Casimir inequalities for a spin-(3/2, 3/2, ½, ½) Heisenberg strip with four sites and two squares per cell

Each cell n ∈ ℤ has spins aₙ, bₙ, cₙ and dₙ of lengths 3/2, 3/2, ½ and ½ (ħ = 1), and

H = Σₙ [aₙ·bₙ + aₙ·cₙ + bₙ·dₙ + aₙ·aₙ₊₁ + bₙ·bₙ₊₁ + cₙ·dₙ].

Bound the ground-state energy per cell, e, in exact rationals by adding angular momenta.

Bounds are rounded outwards (lower ones down, upper ones up). The gap and percentages come from the printed bounds, and the one after “at most” is rounded up.

Averaged over n, let x = ⟨aₙ·bₙ⟩, y = ⟨aₙ·cₙ + bₙ·dₙ⟩/2, z = ⟨aₙ·aₙ₊₁ + bₙ·bₙ₊₁⟩/2 and u = ⟨cₙ·dₙ⟩, so that e = x + 2y + 2z + u. A block here is two groups of spins, with one coupling inside each and one between them. The pairs in a group of total length A add up to [A(A + 1) − Σs(s + 1)]/2, and groups of lengths A ≥ B have a scalar product in [−B(A + 1), AB]. A block's lowest level, averaged over its images under the lattice's symmetries, is a linear inequality on the means, and a linear program combines these.

Single bonds give x ≥ −15/4, y ≥ −5/4, z ≥ −15/4 and u ≥ −3/4, so e ≥ −15/4 − 5/2 − 15/2 − 3/4 = −29/2 = −14.5.

Blocks of three spins:
- a₁·(b₁ + a₂) ≥ −3/2×(3 + 1), so x + z ≥ −6 (the last optimum had −15/2).
- d₁·(b₁ + c₁) ≥ −½×(2 + 1), so y + u ≥ −3/2 (was −2).
- a₂·(a₁ + a₃) ≥ −3/2×(3 + 1), so z ≥ −3 (was −15/4).
Then e = (x + z) + y + (y + u) + z ≥ −6 − 5/4 − 3/2 − 3 = −47/4 = −11.75. An optimal point is x = −3, y = −5/4, z = −3, u = −1/4.

Blocks of four spins:
- a₂·(a₁ + b₂ + a₃) ≥ −3/2×(9/2 + 1), so x + 2z ≥ −33/4 (was −9).
Then e = (x + 2z) + y + (y + u) ≥ −33/4 − 5/4 − 3/2 = −11. An optimal point is x = −11/4, y = −5/4, z = −11/4, u = −1/4.

Blocks of five spins:
- a₂·(a₁ + b₂ + c₂ + a₃) ≥ −3/2×(5 + 1), so x + y + 2z ≥ −9 (was −19/2).
Then e = (x + y + 2z) + (y + u) ≥ −9 − 3/2 = −21/2 = −10.5. An optimal point is x = −15/4, y = −3/4, z = −9/4, u = −3/4. Such blocks of six gain nothing in x, y, z and u alone.

All two-group blocks of up to six among nine consecutive spins (ordered a₁, b₁, c₁, d₁, a₂, …), with 16 unknowns, stay at −21/2.

From above, take products of blocks in which two groups at full length are coupled to their least total spin. The projection theorem gives the moments, and a bond between blocks has their product. Periods of 1 and 2 cells were searched.
- Single spins, repeated every two cells: point a₁, d₁, b₂, c₂ up and b₁, c₁, a₂, d₂ down. Then x = −9/4, y = −3/4, z = −9/4 and u = −1/4, so e ≤ −17/2 = −8.5.
- Pairs: nothing lower was found.
- Up to five spins: nothing lower was found.

Numerically, locally translation-invariant density matrices on 8 spins certify e ≥ −11.023 (1 s for the best cluster tried), and a matrix-product state of bond dimension 32 certifies e ≤ −9.847 (1 s). The gap between the rational bounds −21/2 and −17/2 is 2.00, about 20% of |e| ≈ 9.847. By the numerical bounds, the rational lower bound's own error is at most 33% of that gap.

The matrix-product state has x = −2.599, y = −0.930, z = −2.492 and u = −0.404 (uncertified). Its excess over −21/2, which includes its own error, is the sum of each inequality's slack times its multiplier:

inequality | slack | multiplier | product
x + y + 2z ≥ −9 | 0.487 | 1 | 0.487
y + u ≥ −3/2 | 0.166 | 1 | 0.166

These products, from the rounded means, add up to 0.653.

With coupling J on the u bonds, e = x + 2y + 2z + Ju. The inequalities above give:

J | optimal x, y, z, u | e ≥
0 to 1 | −13/4, −5/4, −9/4, −1/4 | −41/4 − (1/4)J
1 to 4 | −15/4, −3/4, −9/4, −3/4 | −39/4 − (3/4)J